Closed-walk bounds for the Kitaev model on a partly bond-decorated hyperhoneycomb lattice, K = (1, 2)

Spins 1/2, with their three Pauli matrices Γ, sit on the infinite hyperhoneycomb lattice with an extra site on each bond of one kind. Its 3D cell has eight sites (A1 to A4, B1 to B4), and B4(0,1,0) is B4 shifted by (0,1,0) cells. Each cell's ten bonds form two symmetry classes:
class 1, K₁ = 1: A1–A3, A2–A4 (original bonds, making dimers)
class 2, K₂ = 2: A1–B1, A1–B4(0,1,0), A2–B1, A2–B4, A3–B2, A3–B3(0,0,1), A4–B2(1,0,−1), A4–B3 (making chains)
A site uses a different Γ for each of its bonds in H = Σ K ΓᵢΓⱼ. Bound the ground-state energy per site, e, without assuming a flux sector.

Bounds are rounded outwards (lower ones down, upper ones up). Gaps come from the printed bounds.

Kitaev's mapping turns H into free Majorana fermions with conserved bond signs uᵢⱼ = −uⱼᵢ = ±1. For the best signs, e = −⟨|ε|⟩/2, averaged over the eigenvalues ε of Mᵢⱼ = iKuᵢⱼ. Row sums show |ε| ≤ 5. The moments μₙ = ⟨εⁿ⟩ count closed walks, and odd loops cancel against their reverses. Let w₁, w₂ be the mean product of iu around these loops, from −1 (π flux) to 1:
w₁: A1–A3–B3(0,0,1)–A4(0,0,1)–B2(1,0,0)–A3(1,0,0)–A1(1,0,0)–B1(1,0,0)–A2(1,0,0)–A4(1,0,0)–B3(1,0,0)–A3(1,0,−1)–B2(1,0,−1)–A4–A2–B1, four 16-site loops a cell
w₂: A1–B1–A2–A4–B2(1,0,−1)–A3(1,0,−1)–B3(1,0,0)–A4(1,0,0)–A2(1,0,0)–B1(1,0,0)–A1(1,0,0)–B4(1,1,0)–A2(1,1,0)–A4(1,1,0)–B3(1,1,0)–A3(1,1,−1)–B2(1,1,−1)–A4(0,1,0)–A2(0,1,0)–B4(0,1,0), two 20-site loops a cell
With ΣK² = 9 at A1 and 8 at B1,
  μ₂ = 17/2
  μ₄ = 225/2
  μ₆ = 3377/2
  μ₈ = 53953/2
  μ₁₀ = 895377/2
  μ₁₂ = 15246753/2
  μ₁₄ = 264517361/2
  μ₁₆ = 4654688641/2 + 65536w₁
  μ₁₈ = 82827584849/2 + 6340608w₁
  μ₂₀ = 1487236525665/2 + 355614720w₁ + 655360w₂

Cauchy–Schwarz gives e ≥ −√μ₂/2 ≥ −1.4578. An even polynomial that touches t = |ε| from above at 2 and 4 uses more:
  2816 + 1200t² − 48t⁴ + t⁶ − 3456t = (t − 2)²(t − 4)²(44 + 12t + t²) ≥ 0.
Averaging gives 3456⟨|ε|⟩ ≤ 18609/2 for any flux. So e ≥ −6203/4608 > −1.3462.

For a trial sector, take u = 1 along each bond as listed, but −1 on A2–B1 and A4(0,0,1)–B3(0,0,1), repeated by (1,1,−2), (1,0,0) and (0,1,0). Then w₁ = −1 and w₂ = 1, and this sector has μ₄ = 225/2 and μ₆ = 3377/2. Hölder's inequality gives e ≤ −√(μ₂³/μ₄)/2 ≤ −1.1682, and polynomials under |ε| of degree 8, 12, 16, 20 and 32 give −1.2535, −1.2775, −1.2883, −1.2931 and −1.2987. An uncertified band sum is −1.3029.

Any even polynomial above |ε| on [0, 5] bounds e from below once every loop is given its worst flux. A linear program picks one of each degree, and Sturm's theorem checks it. The last two columns describe the uncertified optimum, and unlike the others use that two loops' signs can fix a third's.
degree | loop types | e ≥ | relative gap to −1.2987 | touches at t | w₁, w₂
2 | 0 | −1.4578 | 12% | 2.9 | –
4 | 0 | −1.3944 | 7.4% | 2.5, 5.0 | –
6 | 0 | −1.3425 | 3.4% | 1.6, 3.9 | –
8 | 0 | −1.3336 | 2.7% | 1.5, 3.8, 5.0 | –
10 | 0 | −1.3209 | 1.7% | 1.1, 3.1, 4.2 | –
12 | 0 | −1.3181 | 1.5% | 1.0, 2.9, 4.1, 5.0 | –
14 | 0 | −1.3133 | 1.1% | 0.8, 2.4, 3.6, 4.3 | –
16 | 1 | −1.3122 | 1.0% | 0.8, 2.3, 3.5, 4.2, 5.0 | −1
18 | 1 | −1.3097 | 0.85% | 0.7, 2.0, 3.1, 3.9, 4.3 | 0.23
20 | 2 | −1.3091 | 0.80% | 0.6, 1.9, 3.0, 3.8, 4.3, 5.0 | 0, −1

The best lower bound is the table's entry for degree 20, from a separate polynomial that isn't printed. So −1.3091 ≤ e ≤ −1.2987. The 0.0104 between the bounds is too wide for this energy argument to fix the sign of w₁ or w₂.